Proving Temple's hypothesis for ¹Σ⁺, ³Σ⁺ and ³Π in two electrons on three charges 3/4 (line with spacings R and 3R/2, R = 2 bohr)

Two electrons move in the continuum around fixed point charges: X(1), X(2) and X(3) lie on a line in that order, with spacings R and 3R/2, where R = 2. In atomic units Ĥ = h₁ + h₂ + 1/r₁₂, with h = −∇²/2 − (3/4)/r_X(1) − (3/4)/r_X(2) − (3/4)/r_X(3). Energies omit the Coulomb energy among the centres, (9/16)/2 + (9/16)/3 + (9/16)/5 ≈ 0.581. The point group is C∞v, of whose rotations about the z axis only multiples of 45° are used to sort the states. In each of the sectors ¹Σ⁺ (totally symmetric), ³Σ⁺ and ³Π (transforming like x), the levels are E₀ ≤ E₁ ≤ …, with each multiplet counted once. How much repulsion must a bound on E₁ keep for Temple's inequality to bound E₀?

Bounds are rounded outwards (lower ones and ρ down, upper ones up). Gaps and widths come from the printed numbers, and the gaps are rounded up.

For a normalized ψ of K symmetrized correlated Gaussians, λ = ⟨Ĥ⟩ is an upper bound and r = (Ĥ − λ)ψ is the residual. If λ < ρ ≤ E₁, then (Ĥ − E₀)(Ĥ − ρ) ≥ 0, which gives Temple's E₀ ≥ λ − ‖r‖²/(ρ − λ). Even with half its kinetic energy, h is certified to stay above −1.27. So with T the electrons' kinetic energy and any s > 0, Ĥ + c ≥ (T + s)/2 for c = 2.54 + s/2. Dividing the product by Ĥ + c discounts the residual's short wavelengths, and gives the weighted bound E₀ ≥ λ − μ(ρ + c)/(ρ − λ) for a certified μ ≥ 2⟨r|(T + s)⁻¹|r⟩. Both norms are rounded up far enough to cover the rounding of λ.

The states of h below −0.121 are counted by the eigenvalues above 1 of its Birman–Schwinger kernel. Expanding that in 1518 Sturmians, with a bound on the rest, shows that eigenvalue number 31 is at most 0.963, so there are only 30: 10×σ + 6×π + 3×δ + φ. Gaussian orbitals |i⟩ approximate those, and 5×σ + 3×π + δ more allow for correlation. Bounds on their residuals prove h ≥ Σ eᵢ|i⟩⟨i| − 0.121(1 − P), where P projects on all 43. These are the main ones used below, with their radius about the centre of charge, their mean inverse distance from each kind of centre (which shows where they sit) and their e:

orbital | √⟨r²⟩ | ⟨1/r_X(1)⟩ | ⟨1/r_X(2)⟩ | ⟨1/r_X(3)⟩ | e
1σ | 2.05 | 0.63 | 0.80 | 0.32 | −0.9118
2σ | 3.00 | 0.42 | 0.39 | 0.66 | −0.6665
3σ | 3.61 | 0.46 | 0.51 | 0.40 | −0.4538
1π | 3.63 | 0.30 | 0.36 | 0.26 | −0.4267
4σ | 5.0 | 0.27 | 0.26 | 0.24 | −0.3303
2π | 5.2 | 0.24 | 0.23 | 0.25 | −0.2822
5σ | 6.6 | 0.20 | 0.20 | 0.24 | −0.2699
3π | 7.7 | 0.17 | 0.19 | 0.15 | −0.2176
6σ | 8.0 | 0.19 | 0.21 | 0.17 | −0.2124
4π | 8.0 | 0.15 | 0.15 | 0.16 | −0.1660
5π | 10 | 0.13 | 0.13 | 0.14 | −0.1566
6π | 13 | 0.10 | 0.11 | 0.10 | −0.1308

Without repulsion a configuration has its bare energy, the sum of its e. A state with an electron outside P is only known to lie above −0.9118 − 0.121 = −1.0328, a ceiling on every bound from these orbitals. Bazley's projection restores part of the repulsion: by Cauchy–Schwarz, 1/r₁₂ is at least the operator that is (Q r₁₂ Q)⁻¹ on a set Q of configurations and 0 elsewhere, so that replacement lowers every level. A bound is set either by an eigenvalue of the matrix inside Q or by something left outside. Q starts from the lowest two configurations. Each later step adds the lowest one outside if that holds the bound down, and otherwise the one that gains most at that step. The first few give a certificate: with their bare energies D on a diagonal and a rounded matrix M ≥ Q r₁₂ Q, completing squares in D + M⁻¹ − x leaves as many negative ones as there are eigenvalues below x. That is done with the exact M⁻¹ and shown rounded, without terms under 0.0005, and rounding M and x can leave it a little below the table's row for the same configurations. The conclusions use each table's last row, and not these short certificates. Each table also shows how far below λ the two bounds on E₀ fall with that ρ, rounded up.

¹Σ⁺ has 15·16/2 (σ⊗σ) + 9·10/2 (π⊗π) + 4·5/2 (δ⊗δ) + 1·2/2 (φ⊗φ) = 176 configurations. With K = 256 (36 s), λ = −1.3896382, ‖r‖² = 0.00415, s = 0.5, c = 2.79 and μ = 1.91×10⁻⁶.

added to Q | its bare energy | ρ set by | ρ | ρ − λ | Temple gap | weighted gap
nothing |  | 1σ 2σ | −1.579 | −0.1893618 | no bound | no bound
(1σ)² | −0.9118 − 0.9118 = −1.8236 | Q's matrix | −1.414 | −0.0243618 | no bound | no bound
1σ 2σ | −0.9118 − 0.6665 = −1.5783 | 1σ 3σ | −1.366 | 0.0236382 | 0.176 | 0.0001151
1σ 3σ | −0.9118 − 0.4538 = −1.3656 | (2σ)² | −1.333 | 0.0566382 | 0.0733 | 0.0000492
(2σ)² | −0.6665 − 0.6665 = −1.3330 | 1σ 4σ | −1.243 | 0.1466382 | 0.0284 | 0.0000202
1σ 4σ | −0.9118 − 0.3303 = −1.2421 | Q's matrix | −1.238 | 0.1516382 | 0.0274 | 0.0000196
1σ 5σ | −0.9118 − 0.2699 = −1.1817 | Q's matrix | −1.236 | 0.1536382 | 0.0271 | 0.0000194
all 176 |  | Q's matrix | −1.216 | 0.1736382 | 0.0240 | 0.0000174

In this order it takes two configurations to lift ρ above λ. For the first three, with x = −1.238:

rows of M | rows of M⁻¹, to four decimals | diagonal of D + M⁻¹ − x
2.45  −0.36  0.58 | 0.4286  0.0361  −0.0640 | −0.1570
−0.36  3.07  −0.68 | 0.0361  0.3434  0.0607 | 0.0031
0.58  −0.68  3.50 | −0.0640  0.0607  0.3081 | 0.1805

The quadratic form is about 0.181(v₃ − 0.355v₁ + 0.336v₂)² − 0.180(v₁ − 0.321v₂)² + 0.0012v₂². Outside Q nothing is below (2σ)² at −1.3330, so E₁ ≥ −1.333.

³Σ⁺ has 15·14/2 (σ⊗σ) + 9·8/2 (π⊗π) + 4·3/2 (δ⊗δ) = 147 configurations. With K = 256 (38 s), λ = −1.3140921, ‖r‖² = 0.00427, s = 0.5, c = 2.79 and μ = 1.38×10⁻⁶.

added to Q | its bare energy | ρ set by | ρ | ρ − λ | Temple gap | weighted gap
nothing |  | 1σ 3σ | −1.366 | −0.0519079 | no bound | no bound
1σ 2σ | −0.9118 − 0.6665 = −1.5783 | Q's matrix | −1.330 | −0.0159079 | no bound | no bound
1σ 3σ | −0.9118 − 0.4538 = −1.3656 | 1σ 4σ | −1.243 | 0.0710921 | 0.0601 | 0.0000301
1σ 4σ | −0.9118 − 0.3303 = −1.2421 | 1σ 5σ | −1.182 | 0.1320921 | 0.0324 | 0.0000168
1σ 5σ | −0.9118 − 0.2699 = −1.1817 | 1σ 6σ | −1.125 | 0.1890921 | 0.0226 | 0.0000122
1σ 6σ | −0.9118 − 0.2124 = −1.1242 | 2σ 3σ | −1.121 | 0.1930921 | 0.0222 | 0.0000120
2σ 3σ | −0.6665 − 0.4538 = −1.1203 | Q's matrix | −1.105 | 0.2090921 | 0.0205 | 0.0000112
all 147 |  | Q's matrix | −1.095 | 0.2190921 | 0.0195 | 0.0000107

In this order it takes two configurations to lift ρ above λ. For the first three, with x = −1.105:

rows of M | rows of M⁻¹, to four decimals | diagonal of D + M⁻¹ − x
4.03  −0.36  −0.10 | 0.2504  0.0238  0.0062 | −0.2229
−0.36  3.85  −0.26 | 0.0238  0.2629  0.0141 | 0.0023
−0.10  −0.26  5.03 | 0.0062  0.0141  0.1997 | 0.0626

The quadratic form is about −0.223(v₁ − 0.107v₂ − 0.028v₃)² + 0.0627(v₃ + 0.235v₂)² + 0.0014v₂². Outside Q nothing is below 1σ 5σ at −1.1817, so E₁ ≥ −1.1817.

³Π has 15·9 (σ⊗π) + 9·4 (π⊗δ) + 4·1 (δ⊗φ) = 175 configurations. With K = 256 (65 s), λ = −1.083942, ‖r‖² = 0.00343, s = 0.5, c = 2.79 and μ = 6.70×10⁻⁶. This ψ also reaches ³Φ, which Bazley's bound puts above −1.0328.

added to Q | its bare energy | ρ set by | ρ | ρ − λ | Temple gap | weighted gap
nothing |  | 1σ 2π | −1.194 | −0.110058 | no bound | no bound
1σ 1π | −0.9118 − 0.4267 = −1.3385 | 1σ 3π | −1.130 | −0.046058 | no bound | no bound
1σ 2π | −0.9118 − 0.2822 = −1.1940 | 2σ 1π | −1.094 | −0.010058 | no bound | no bound
1σ 3π | −0.9118 − 0.2176 = −1.1294 | 2σ 1π | −1.094 | −0.010058 | no bound | no bound
2σ 1π | −0.6665 − 0.4267 = −1.0932 | 1σ 4π | −1.078 | 0.005942 | 0.578 | 0.001931
1σ 4π | −0.9118 − 0.1660 = −1.0778 | 1σ 5π | −1.069 | 0.014942 | 0.230 | 0.000772
1σ 5π | −0.9118 − 0.1566 = −1.0684 | 1σ 6π | −1.043 | 0.040942 | 0.0838 | 0.000286
all 175 |  | ceiling | −1.033 | 0.050942 | 0.0674 | 0.000232

In this order it takes four configurations to lift ρ above λ. For the first four, with x = −1.003:

rows of M | rows of M⁻¹, to four decimals | diagonal of D + M⁻¹ − x
4.05  −0.30  −0.92  −0.09 | 0.2551  0.0136  0.0312  0.0059 | −0.0804
−0.30  5.27  0.22  −0.30 | 0.0136  0.1914  −0.0040  0.0130 | 0.0004
−0.92  0.22  7.43  0.01 | 0.0312  −0.0040  0.1386  0.0000 | 0.0122
−0.09  −0.30  0.01  4.51 | 0.0059  0.0130  0.0000  0.2227 | 0.1325

The quadratic form is about 0.133(v₄ + 0.045v₁ + 0.098v₂)² − 0.0806(v₁ − 0.161v₂ − 0.387v₃)² + 0.0242(v₃ + 0.042v₂)² + 0.0012v₂². Outside Q nothing is below 1σ 4π at −1.0778, so E₁ ≥ −1.0778.

Below, E₀ is enclosed by λ and the smallest gap. Separate Ritz calculations bound E₁ from above. The width of E₀'s enclosure is given relative to the ionization energy (the ion's ground energy, from a separate trial function, less this level's upper bound: −0.911 + 1.389 = 0.478 for ¹Σ⁺, −0.911 + 1.314 = 0.403 for ³Σ⁺, −0.911 + 1.083 = 0.172 for ³Π).

sector | leading configurations of E₀ → E₁ (uncertified) | E₀ | width | E₁ | E₁ − E₀
¹Σ⁺ | (1σ)² (75%) → 1σ 2σ (69%) | [−1.3896556, −1.3896382] | 0.0036% | [−1.216, −1.206] | [0.173, 0.184]
³Σ⁺ | 1σ 2σ (95%) → 1σ 3σ (76%) | [−1.3141028, −1.3140921] | 0.0027% | [−1.095, −1.091] | [0.219, 0.224]
³Π | 1σ 1π (83%) → not identified | [−1.084174, −1.083942] | 0.13% | [−1.033, −1.005] | [0.050, 0.080]

The second Ritz value of ψ's Gaussians, −1.088 in ³Σ⁺, is above E₁ and would be a false ρ. The lowest triplet is ³Σ⁺, as the same methods give ³Π ≥ −1.084174 and at least −1.0328 in every other sector.